Adsorbed layer on the checkerboard lattice, with a hard core, V₂, V₂′, V₄ and V₅

The infinite checkerboard lattice consists of the integer points (x, y) with x + y odd, with metric R² = x² + y². Only symmetries that also keep the grid of points with x and y both even count. Each site has an occupation n = 0 or 1, and H = Σ V nᵢnⱼ, counting each pair once, with couplings labelled by symmetry class. No two particles may form a pair of class 1. The particles model adatoms on the bridge sites of an fcc(100) face, ignoring any lower symmetry of the substrate.

class | R² | example | pairs per site
1 | 2 | (1,0) to (0,1) | 2
2 | 4 | (−1,0) to (1,0) | 1
2′ | 4 | (0,1) to (2,1) | 1
4 | 10 | (3,0) to (0,1) | 4
5 | 16 | (−3,0) to (1,0) | 1

Bound the least energy per site E₀ at each coverage θ from 0 to close packing, for (V₂, V₂′, V₄, V₅) = (4, −3, 1, 1), (−10, −1, −6, 1), (10, 5, 1, 4) and (6, 5, 4, 5).

With spatial averages θ = ⟨n⟩ and P = ⟨nᵢnⱼ⟩, the energy per site is E = V₂P₂ + V₂′P₂′ + 4V₄P₄ + V₅P₅. An inequality that holds in every state of a small cluster can be averaged over all the cluster's symmetry images. That makes it a linear constraint on these moments in any configuration, periodic or not. Below, a, b, c, … are the values on a cluster's sites, in order, and brackets give the classes of their pairs. Coexisting domains of two structures attain the chord between their points (θ, E). Kanamori's method proves a chord to be E₀ by writing E minus the chord as a sum of nonnegative terms.

For (4, −3, 1, 1), E = 4P₂ − 3P₂′ + 4P₄ + P₅. A search of periodic cells suggests these structures, with moments (θ, P₂, P₂′, P₄, P₅):
I: the empty lattice; (0, 0, 0, 0, 0); E = 0
II: particles only where y ≡ 1 mod 6 (6-site cell); (1/6, 0, 1/6, 0, 0); E = −1/2
III: particles only where y ≡ 1 mod 4 (4-site cell); (1/4, 0, 1/4, 0, 1/4); E = −1/2
IV: particles only where y ≡ 1, 3 mod 6 (6-site cell); (1/3, 1/6, 1/3, 0, 1/6); E = −1/6
V: particles only where x ≡ 0 mod 2 (2-site cell); (1/2, 1/2, 1/2, 0, 1/2); E = 1

On the pair a (0,1), b (2,1) [in class 2′], L₁ = ⟨b(1−a)⟩ = θ − P₂′ ≥ 0.
Chord I–II is exact, as E + 3θ = 3L₁ + 4P₂ + 4P₄ + P₅ ≥ 0.
On the 7-site cluster a (0,−1), b (−1,0), c (1,0), d (3,0), e (0,1), f (3,2), g (0,3), add these lines, whose means follow the arrows:
  −(a + b + c + e + g) → −5θ
  ae + bc + cd + eg → 4P₂
  −df → −P₂′
  ad + bg + cg + de + fg → 5P₄
  ag + bd → 2P₅
Over 56 allowed states the least sum is −1, so L₂ = 1 − 5θ + 4P₂ − P₂′ + 5P₄ + 2P₅ ≥ 0.
Chord II–III is exact, as E + 1/2 = (5/2)L₁ + (1/2)L₂ + 2P₂ + (3/2)P₄ ≥ 0.
On the square a (0,−1), b (−1,0), c (1,0), d (0,1) [ab, ac, bd, cd excluded; ad, bc in class 2], the integer N = a+b+c+d has ⟨N⟩ = 4θ and ⟨N²⟩ = 4θ + 4P₂, so (N−1)(N−2) ≥ 0 gives L₃ = 1 − 4θ + 2P₂ ≥ 0.
Chord III–IV is exact, as E − (4θ − 3/2) = (5/2)L₁ + (1/2)L₂ + L₃ + (3/2)P₄ ≥ 0.
On a (0,−1), b (−3,0), c (1,0), d (0,1) [ac, cd excluded; ad in 2; ab, bd in 4; bc in 5], N = a+b+c+d has ⟨N⟩ = 4θ and ⟨N²⟩ = 4θ + 2P₂ + 4P₄ + 2P₅, so (N−1)(N−2) ≥ 0 gives L₄ = 1 − 4θ + P₂ + 2P₄ + P₅ ≥ 0.
Chord IV–V is exact, as E − (7θ − 5/2) = 3L₁ + (3/2)L₃ + L₄ + 2P₄ ≥ 0.
On (1,0), (0,1) [excluded], L₅ = ⟨(1−a)(1−b)⟩ = 1 − 2θ ≥ 0.
Also 1/2 − θ = (1/2)L₅, so V is close-packed.

So at chemical potential μ the ground state has θ = 1/6 for −3 < μ < 0, θ = 1/4 for 0 < μ < 4 and θ = 1/3 for 4 < μ < 7. A linear program at fixed θ also bounds E₀, starting from the range that the one-site moment leaves each term alone (Fréchet's inequalities). The table gives its bound at the θ of II, III, IV and V as larger clusters are admitted, and the worst gap there, relative to |E| = 1 of V.

θ | 1/6 | 1/4 | 1/3 | 1/2 | gap
each term alone (Fréchet) | −1/2 | −3/4 | −1 | −3/2 | 250%
plus L on ≤ 2 sites | −1/2 | −3/4 | −1 | −3/2 | 250%
plus L on ≤ 4 sites | −1/2 | −3/4 | −1/6 | 1 | 25%
plus L on ≤ 7 sites | −1/2 | −1/2 | −1/6 | 1 | 0

For (−10, −1, −6, 1), E = −10P₂ − P₂′ − 24P₄ + P₅. The candidates are:
I: θ = 0, E = 0
VI: particles only where y ≡ 0 mod 3 (6-site cell); (1/3, 1/6, 1/6, 1/6, 1/6); E = −17/3
VII: particles only where y ≡ 0, 3, 5 mod 8 (8-site cell); (3/8, 1/4, 1/4, 1/8, 1/8); E = −45/8
V: θ = 1/2, E = −5

On (1,0), (3,0), (0,1) [ac excluded; ab in 2; bc in 4], (a−b+c)(a−b+c−1) ≥ 0 gives L₆ = θ − P₂ − P₄ ≥ 0.
On a (0,−1), b (1,0), c (3,0), d (0,1) [ab, bd excluded; ad, bc in 2; ac, cd in 4], N = a+b−c+d has ⟨N⟩ = 2θ and ⟨N²⟩ = 4θ − 4P₄, so N(N−1) ≥ 0 gives L₇ = θ − 2P₄ ≥ 0.
On a (0,−1), b (−1,0), c (1,0), d (3,0), e (0,1), f (2,1), g (1,2), add:
  2a + c + d → 4θ
  −bc − 2cd → −3P₂
  −cg → −P₂′
  −de − 2(ad + ag) → −5P₄
  bd → P₅
  bg + dg − 2af → 0, in a further class 3, with R² = 8
Over 29 allowed states the least sum is 0, so L₈ = 4θ − 3P₂ − P₂′ − 5P₄ + P₅ ≥ 0.
Chord I–VI is exact, as E + 17θ = 7L₆ + 6L₇ + L₈ ≥ 0.
Chord VI–VII is exact, as E − (θ − 6) = 6L₃ + 19L₆ + L₈ ≥ 0.
On (−1,0), (1,0), (3,0) [ab, bc in 2; ac in 5], (a−b+c)(a−b+c−1) ≥ 0 gives L₉ = θ − 2P₂ + P₅ ≥ 0.
On (1,0), (−2,1), (0,1) [ac excluded; bc in 2′; ab in 4], (a−b+c)(a−b+c−1) ≥ 0 gives L₁₀ = θ − P₂′ − P₄ ≥ 0.
Chord VII–V is exact, as E − (5θ − 15/2) = (15/2)L₃ + 23L₆ + L₉ + L₁₀ ≥ 0.
So θ = 1/3 for −17 < μ < 1 and θ = 3/8 for 1 < μ < 5. At θ = 1/3 the linear program's bound, with Fréchet's inequalities always kept, drops from −17/3 to −58/9 without L₆ and −35/6 without L₈. No other single L matters there.

For (10, 5, 1, 4), E = 10P₂ + 5P₂′ + 4P₄ + 4P₅. The candidates are:
I: θ = 0, E = 0
VIII: particles only where 2x + y ≡ 1 mod 6 (6-site cell); (1/6, 0, 0, 0, 0); E = 0
IX: particles only where 3x + y ≡ 1 mod 8 (8-site cell); (1/4, 0, 0, 1/8, 0); E = 1/2
X: particles only where 5x + y ≡ 1, 3 mod 12 (12-site cell); (1/3, 1/6, 1/6, 1/12, 0); E = 17/6
V: θ = 1/2, E = 19/2

Chord I–VIII is exact, as E = 10P₂ + 5P₂′ + 4P₄ + 4P₅ ≥ 0.
On a (0,−1), b (2,−1), c (−1,0), d (1,0), e (3,0), f (0,1), g (2,1), k (1,2), add:
  k − (a + b + c + d + e + f + g) → −6θ
  af + bg + cd + de → 4P₂
  ab + fg → 2P₂′
  ae + bc + cg + ef → 4P₄
  2ce → 2P₅
  ag + bf − (ck + ek) → 0, in class 3
Over 42 allowed states the least sum is −1, so L₁₁ = 1 − 6θ + 4P₂ + 2P₂′ + 4P₄ + 2P₅ ≥ 0.
Chord VIII–IX is exact, as E − (6θ − 1) = L₁₁ + 6P₂ + 3P₂′ + 2P₅ ≥ 0.
On the square a (1,0), b (0,1), c (2,1), d (1,2) [ab, ac, bd, cd excluded; ad, bc in 2′], N = a+b+c+d has ⟨N⟩ = 4θ and ⟨N²⟩ = 4θ + 4P₂′, so (N−1)(N−2) ≥ 0 gives L₁₂ = 1 − 4θ + 2P₂′ ≥ 0.
On a (−1,0), b (1,0), c (3,0), d (0,1), e (2,1) [ad, bd, be, ce excluded; ab, bc in 2; de in 2′; ae, cd in 4; ac in 5], N = a+b+c+d+e has ⟨N⟩ = 5θ and ⟨N²⟩ = 5θ + 4P₂ + 2P₂′ + 4P₄ + 2P₅, so (N−1)(N−2) ≥ 0 gives L₁₃ = 1 − 5θ + 2P₂ + P₂′ + 2P₄ + P₅ ≥ 0.
Chord IX–X is exact, as E − (28θ − 13/2) = 3L₃ + (3/2)L₁₂ + 2L₁₃ + 2P₅ ≥ 0.
Chord X–V is exact, as E − (40θ − 21/2) = 6L₃ + 2L₄ + 2L₉ + (5/2)L₁₂ ≥ 0.
So θ = 1/6 for 0 < μ < 6, θ = 1/4 for 6 < μ < 28 and θ = 1/3 for 28 < μ < 40. At θ = 1/2 the linear program's bound drops from 19/2 to 7 without L₁₂. No other single L matters there.

For (6, 5, 4, 5), E = 6P₂ + 5P₂′ + 16P₄ + 5P₅. The candidates are:
I: θ = 0, E = 0
VIII: θ = 1/6, E = 0
XI: particles only where 2x + y ≡ 1, 3 mod 8 (8-site cell); (1/4, 1/8, 0, 0, 0); E = 3/4
XII: particles only where 2x + y ≡ 1, 3 mod 6 (6-site cell); (1/3, 1/6, 1/6, 0, 1/6); E = 8/3
V: θ = 1/2, E = 8

Chord I–VIII is exact, as E = 6P₂ + 5P₂′ + 16P₄ + 5P₅ ≥ 0.
Chord VIII–XI is exact, as E − (9θ − 3/2) = (3/2)L₁₁ + 2P₂′ + 10P₄ + 2P₅ ≥ 0.
On a (−1,0), b (3,0), c (0,1), d (2,1) [ac, bd excluded; cd in 2′; ad, bc in 4; ab in 5], N = a+b+c+d has ⟨N⟩ = 4θ and ⟨N²⟩ = 4θ + 2P₂′ + 4P₄ + 2P₅, so (N−1)(N−2) ≥ 0 gives L₁₄ = 1 − 4θ + P₂′ + 2P₄ + P₅ ≥ 0.
Chord XI–XII is exact, as E − (23θ − 5) = 3L₁₃ + 2L₁₄ + 6P₄ ≥ 0.
Chord XII–V is exact, as E − (32θ − 8) = (1/2)L₃ + 5L₄ + (5/2)L₁₂ + 6P₄ ≥ 0.
So θ = 1/6 for 0 < μ < 9, θ = 1/4 for 9 < μ < 23 and θ = 1/3 for 23 < μ < 32.

The searches whose results were kept took 1 s.